Zero-point energy of ¹²¹Sb³¹P from local energies

The ¹Σ⁺ state of ¹²¹Sb³¹P, not rotating, is modelled in cm⁻¹ on the whole line by

H = −1.538 d²/dx² + V, V = 39760y² + 1100y³ + 800y⁴, y = 1 − e⁻ˣ < 1.

Here x = 1.5(r − 2.231) for a bond length r in Å, and the reduced mass 24.657 u gives the kinetic coefficient K = 1.538. V was fitted to CCSD(T)/def2-TZVPP energies from 1.99 to 2.50 Å (rms error 2 cm⁻¹ about its unrounded minimum) and made to keep a single well outside that range; the rounded numbers define H.

Enclose the lowest eigenvalue E₀, and test the spectroscopic formulas for ¹²¹Sb³¹P against it. All claims are about this model, not about experiment.

Bounds, including any figure marked "at least", are rounded outwards (lower ones down, upper ones up). Slacks and percentages come from the printed numbers.

Expanding, V = 39760(x² − 0.9723x³ + 0.562x⁴ + …). Perturbation theory then gives levels Y₀₀ + ωₑ(v + ½) − ωₑxₑ(v + ½)², with ωₑ = 2√(1.538·39760) = 494.5740794, ωₑxₑ = 1.4299633 and Dunham's constant Y₀₀ = 0.0060283.

A Morse curve D(y − η)² has levels (2v + 1)√(KD)(1 − η) − K(v + ½)². With D = 39390 and η = −7.2×10⁻⁵, V minus that curve is about −0.0002042 − 5.672y + 370y² + 1100y³ + 800y⁴, which is at least −0.022 (lowest at y = 0.007). So

E₀ ≥ √(1.538·39390)·1.000072 − 1.538/4 − 0.022 ≥ 245.74.

For A = d/dx + W(y), H = K A†A + U with U = V − KW² + K(1 − y)dW/dy, so E₀ ≥ min U. A linear W repeats the Morse comparison. A term wy² in W would cancel the 1100y³ at w ≈ 2.22, and keeps U bounded below for |w| < √(800/1.538) = 22.8. Take

W = −0.48617 + 160.788y + 2.223y²,
U ≈ 246.9284 − 0.002147y − 5.091y² + 0.54y³ + 792.4y⁴.

U has minima 246.9203 at y = −0.057 and 246.9202 at y = 0.057, so E₀ ≥ 246.920. That removes 99% of the Morse bound's slack. It is still 0.016 under the best upper bound below, 246.9355336. In an uncertified grid solution the discarded K⟨A†A⟩ accounts for under 10⁻⁵ cm⁻¹, and the rest is the mean of U above the bound.

From above, take φ = exp(−160.32x − 160.8e⁻ˣ). Integrating by parts, 321.6⟨yⁿ⁺¹⟩ = (0.96 − n)⟨yⁿ⟩ + n⟨yⁿ⁻¹⟩, so ⟨y⟩ = 0.002985, ⟨y²⟩ = 0.00310908146, ⟨y³⟩ = 8.510×10⁻⁶ and ⟨y⁴⟩ = 2.8949×10⁻⁵. The kinetic energy is 1.538·160.32/2, and

E₀ ≤ ⟨H⟩ ≈ 123.286080 + 123.617079 + 0.009361 + 0.023159, at most 246.93568.

The local energy Hφ/φ ≈ 246.956 − 9.892y − 7.512y² + 1100y³ + 800y⁴ has variance σ² = 0.21229. Also V ≥ 39400(y + 0.0002)² − 1, which puts E₁ above 734.1. Temple's inequality, E₀ ≥ ⟨H⟩ − σ²/(E₁ − ⟨H⟩), then lowers ⟨H⟩ by 0.21229/(734.1 − 246.93568) ≈ 0.000436, to E₀ ≥ 246.93524.

Now multiply φ by a polynomial F(y). Any positive ψ gives Barta's bound E₀ ≥ min Hψ/ψ, which is the factorization with W = −ψ′/ψ; a linear program chooses F for it. Temple's bound uses the F of lowest energy (Ritz's). Each slack is the distance below 246.9355336, relative to the anharmonic shift |E₀ − ωₑ/2| = 0.352.

degree ≤ | Barta | slack | Temple | slack | Ritz (upper) | time
0 | −52.44 | 85000% | 246.93524 | 0.083% | 246.93568 | 200 ms
2 | 246.14 | 226% | 246.93524 | 0.083% | 246.93568 | 400 ms
4 | 246.899 | 10% | 246.9355333 | 8.5×10⁻⁵% | 246.9355336 | 500 ms
6 | 246.93459 | 0.27% | 246.9355335 | 2.8×10⁻⁵% | 246.9355336 | 700 ms
8 | 246.935522 | 0.0033% | 246.9355335 | 2.8×10⁻⁵% | 246.9355336 | 2.8 s

Barta's certificate for degree ≤ 6 is F = 1 + 0.0062345y + 0.00709y² − 0.7338y³ − 0.962y⁴ − 0.675y⁵ + 1.36y⁶. Its local energy dips to 246.934599 at y = −0.109, 246.934591 at y = −0.008 and 246.934591 at y = 0.087, while φ has an rms width of 0.056 in y. Sturm's theorem shows that neither F nor (H − 246.93459)(Fφ)/φ has a root with y ≤ 1.

Barta's bound passes Temple's for φ alone at degree 8. For ¹²¹Sb³¹P the best enclosure is 246.9355335 ≤ E₀ ≤ 246.9355336 cm⁻¹. Hence ωₑ/2 = 247.287 is too high by at least 0.35, ωₑ/2 − ωₑxₑ/4 = 246.92955 is too low by at least 0.0059 and ωₑ/2 − ωₑxₑ/4 + Y₀₀ = 246.9355772 is too high by at least 4.3×10⁻⁵.

Gaps and ratios use the printed bounds unless stated. Intermediate decimals and uncertified values are each rounded from full precision. The final lower bound is the table's at degree 6, and the worked certificates are lower rungs.